E⊗e Jahn–Teller model with spin–orbit splitting: lowest level of a sector

A doublet (σz = ±1, σ₊ = σ₋† = |↑⟩⟨↓|) couples to the two circular components a and b of an untruncated vibration. In units of a's quantum,
H = a†a + b†b + 1.5σz + (aσ₊ + a†σ₋) + (b†σ₊ + bσ₋).
Enclose the lowest energy E among the states that H connects to |0,0,↑⟩ (no quanta in a, none in b).

Bounds are rounded outwards (lower ones down, upper ones up). Gaps, misses and percentage errors come from the printed numbers.

bσ₋ annihilates |0,0,↑⟩, and a†σ₋ and b†σ₊ alternately generate |0,0,↑⟩, |1,0,↓⟩, |1,1,↑⟩, |2,1,↓⟩, |2,2,↑⟩, …. In this chain d(n) = ⟨n|H|n⟩ and β(n) = ⟨n−1|H|n⟩², counting sites from 0.
|j,j,↑⟩: d(2j) = j + j + 1.5 = 2j + 1.5, β(2j) = j.
|j+1,j,↓⟩: d(2j+1) = (j+1) + j − 1.5 = 2j − 0.5, β(2j+1) = j+1.
Thus d = 1.5, −0.5, 3.5, 1.5, 5.5, 3.5, 7.5, 5.5, … and β = 0, 1, 1, 2, 2, 3, 3, 4, ….

For any weight q > 0, a link can lower the energy by at most qψ(n)² + (β/q)ψ(n−1)², by a completed square. So H ≥ diag R, with R(n) = d(n) − q(n) − β(n+1)/q(n+1) and q(0) = 0. The weights q(2j) = 2j and q(2j+1) = 0.4(j+1) give
R(2j) = 2j + 1.5 − 2j − 2.5 = −1,
R(2j+1) = 2j − 0.5 − 0.4(j+1) − 0.5 = 1.6j − 1.4.
So R = −1, −1.4, −1, 0.2, −1, … and E ≥ R(1) = −1.4.

Now keep sites 0 to 5 exact. For the tail, q(2j) = 1.6j and q(2j+1) = j+1 give
R(2j) = 2j + 1.5 − 1.6j − 1 = 0.4j + 0.5,
R(2j+1) = 2j − 0.5 − (j+1) − 0.625 = j − 2.125.
Beyond site 5, R(n) ≥ R(7) = 0.875 ≥ x = −1.144, so there the pivots of H − x, eliminated inwards by p(n) = d(n) − x − β(n+1)/p(n+1), are at least q(n). From q(6) = 4.8, rounding down:
p(5): 4.644 − 3/4.8 → 4.019
p(4): 6.644 − 3/4.019 → 5.897
p(3): 2.644 − 2/5.897 → 2.304
p(2): 4.644 − 2/2.304 → 3.775
p(1): 0.644 − 1/3.775 → 0.379
p(0): 2.644 − 1/0.379 → 0.005
All are positive, so E ≥ −1.144. The state ψ = (19, −50, 13, −8, 2, −1) has Σψ² = 3099 and Σdψ² = 541.5 − 1250 + 591.5 + 96 + 22 + 3.5 = 4.5, and the links subtract 2(950√1 + 650√1 + 104√2 + 16√2 + 2√3) ≥ 3546.3, so ⟨H⟩ ≤ (4.5 − 3546.3)/3099 ≤ −1.142.

The coupling lowers the level by S = d(1) − E ≈ 0.643. Each row is a separate certificate, whose pivots keep more digits than the worked ones.
last site kept | lower (pivots) | upper (chain cut there) | gap/S | time
1 | −1.47 | −0.91 | 0.87 | 3 ms
2 | −1.152 | −1.101 | 0.079 | 3 ms
3 | −1.151 | −1.137 | 0.022 | 2 ms
5 | −1.14322 | −1.14309 | 2.0e-4 | 3 ms
6 | −1.1431660 | −1.1431569 | 1.4e-5 | 2 ms
8 | −1.143162406 | −1.143162368 | 5.9e-8 | 3 ms

The bound −1.4 misses by 40% of S, of which 40% is ⟨R⟩ − R(1) and 60% the dropped squares. Uncertified, ⟨a†a⟩ ≈ 0.908, ⟨b†b⟩ ≈ 0.0806 and ⟨σz⟩ ≈ −0.654.

Second-order perturbation theory about site 1 gives −0.5 − 1/2 − 1/4 ≈ −1.250, which is too low by 17% of S.

With the couplings scaled by λ, new round weights, and the miss and S taken from each row's upper bound:
λ | bound from the least R | E | its miss/S
0.25 | −0.5813 | [−0.5463, −0.5462] | 76%
0.5 | −0.7500 | [−0.6783, −0.6782] | 40%
1.5 | −2.250 | [−1.815, −1.814] | 33%
2 | −3.500 | [−2.681, −2.680] | 38%
3 | −6.20 | [−5.11, −5.10] | 24%